Ground state of 14 particles with the inverse-cube repulsion 1/r³ in a hard-walled disc

14 identical classical particles are confined to the disc ρ ≤ 1 in 2 dimensions. Each of the 91 pairs adds v = 1/r³, with r the straight-line distance. Enclose the lowest energy E₀ over all configurations.

Bounds, including the cost of any other n, are rounded outwards (lower ones down, upper ones up). Gaps come from the printed bounds.

The tangent in r² at r = 1.47 gives v ≥ 0.78702 − 0.21853r² (rounded outwards). All points lie in a ball of squared radius 1, so Σ_pairs r² ≤ 196, and E₀ ≥ 28. A regular 14-gon at ρ = 1 has the distances 0.445, 0.868, 1.247, 1.564, 1.802, 1.95, 2. Unrounded, they give v = 11.34, 1.530, 0.5157, 0.2616, 0.1709, 0.1349, 0.1250, so E₀ ≤ 196.3.

The best of 600 numerical descents (one mirror line), with its particles grouped by ρ, and with distances and energies from the unrounded positions:
particles | ρ | azimuths φ (°) | nearest r | Σv within
3 | 0.374 | 92 212 332 | 0.63 to 0.65 | 11.004
11 | 1 | 0 32 65 98 131 163 196 229 262 294 327 | 0.56 to 0.57 | 76.661
Pairs between rows add 46.129. The total, verified and rounded up, gives E₀ ≤ 133.80.

Let K(x, x′) = Σ_m K_m(ρ, ρ′) cos m(φ − φ′). If each K_m is a positive semidefinite form in a few functions of ρ, then Σ_ij K, with i = j included, is a sum of squares. Subtracting it and sharing the one-body terms among the pairs gives E₀ ≥ 91 min [v − 2K(x, x′) + W(x) + W(x′)] with W = −K(x, x)/13. With functions adapted to the trial configuration above, a semidefinite program picks K at sampled positions, and the minimum is then bounded rigorously on small cells that cover all positions. Its dual, the relaxed optimum, is a pair distribution that no configuration need have. The table gives its (uncertified) particle count and mean ρ in zones cut midway between the rows above. Gaps are relative to 14a|v′(a)| = 239, with a = 0.560 the median nearest distance.
functions for m = 0, 1, … | relaxed optimum | lower bound | gap | seconds
3 1 1 1 | 0.21 at 0.1, 13.79 at 1 | 75.2 | 25% | 4.3
4 2 2 1 1 1 | 1.95 at 0.32, 12.05 at 1 | 112.3 | 9.0% | 5.3
5 3 3 2 2 2 1 1 1 | 3 at 0.38, 11 at 1 | 132.68 | 0.47% | 7.1
7 5 4 4 4 3 3 2 2 1 1 1 1 | 3.1 at 0.38, 10.9 at 1 | 133.60 | 0.084% | 7.9
8 7 6 6 6 5 5 4 4 3 3 2 2 2 2 1 1 1 1 | 3.03 at 0.38, 10.97 at 1 | 133.66 | 0.059% | 9.7

A harmonic costs nothing on a thin ring where its own sum vanishes. On the trial's largest row, the unrounded angles give Σ_ij cos m(φ − φ′) = 1×10⁻⁷, 8×10⁻⁶, 0.01, 1×10⁻⁸, 0.0003, 0.0003, 7×10⁻⁸, 0.06, 0.0001, 1×10⁻⁵, 120.77, 1×10⁻⁵, 0.0004, 0.19 for m = 1 to 14. Of the best kernel's gap of 0.14 (with shares from unrounded values), 40% is the trial's Σ_ij K, led by m = 3 (31%) and m = 8 (5%). Passing from sampled positions to whole cells loses 42%, and the rest is pairs above the minimum.

The number n of particles with ρ < 0.6875 is 3 in the trial and 3.03 in the best kernel's relaxed optimum. Once n is fixed, pairs with two, one or no particles there can have separate minima. For n = 3 a new kernel gives 3 × (−0.10562) + 33 × 1.5231 + 55 × 1.52254 ≥ 133.68. One more kernel is made for n = 0 to 2 together and one for n = 4 to 14 together (31 s in all), and each n takes the best bound from any kernel, the earlier ones included:
n | E, at least
0 | 158.13
1 | 153.04
2 | 141.57
3 | 133.68
4 | 136.55
5 | 142.29
6 to 14 | 147.52
Every ground state thus has n = 3, and any other n costs at least 2.7 more. In all, 133.68 ≤ E₀ ≤ 133.80, a gap of 0.050% against the tangent's 44%.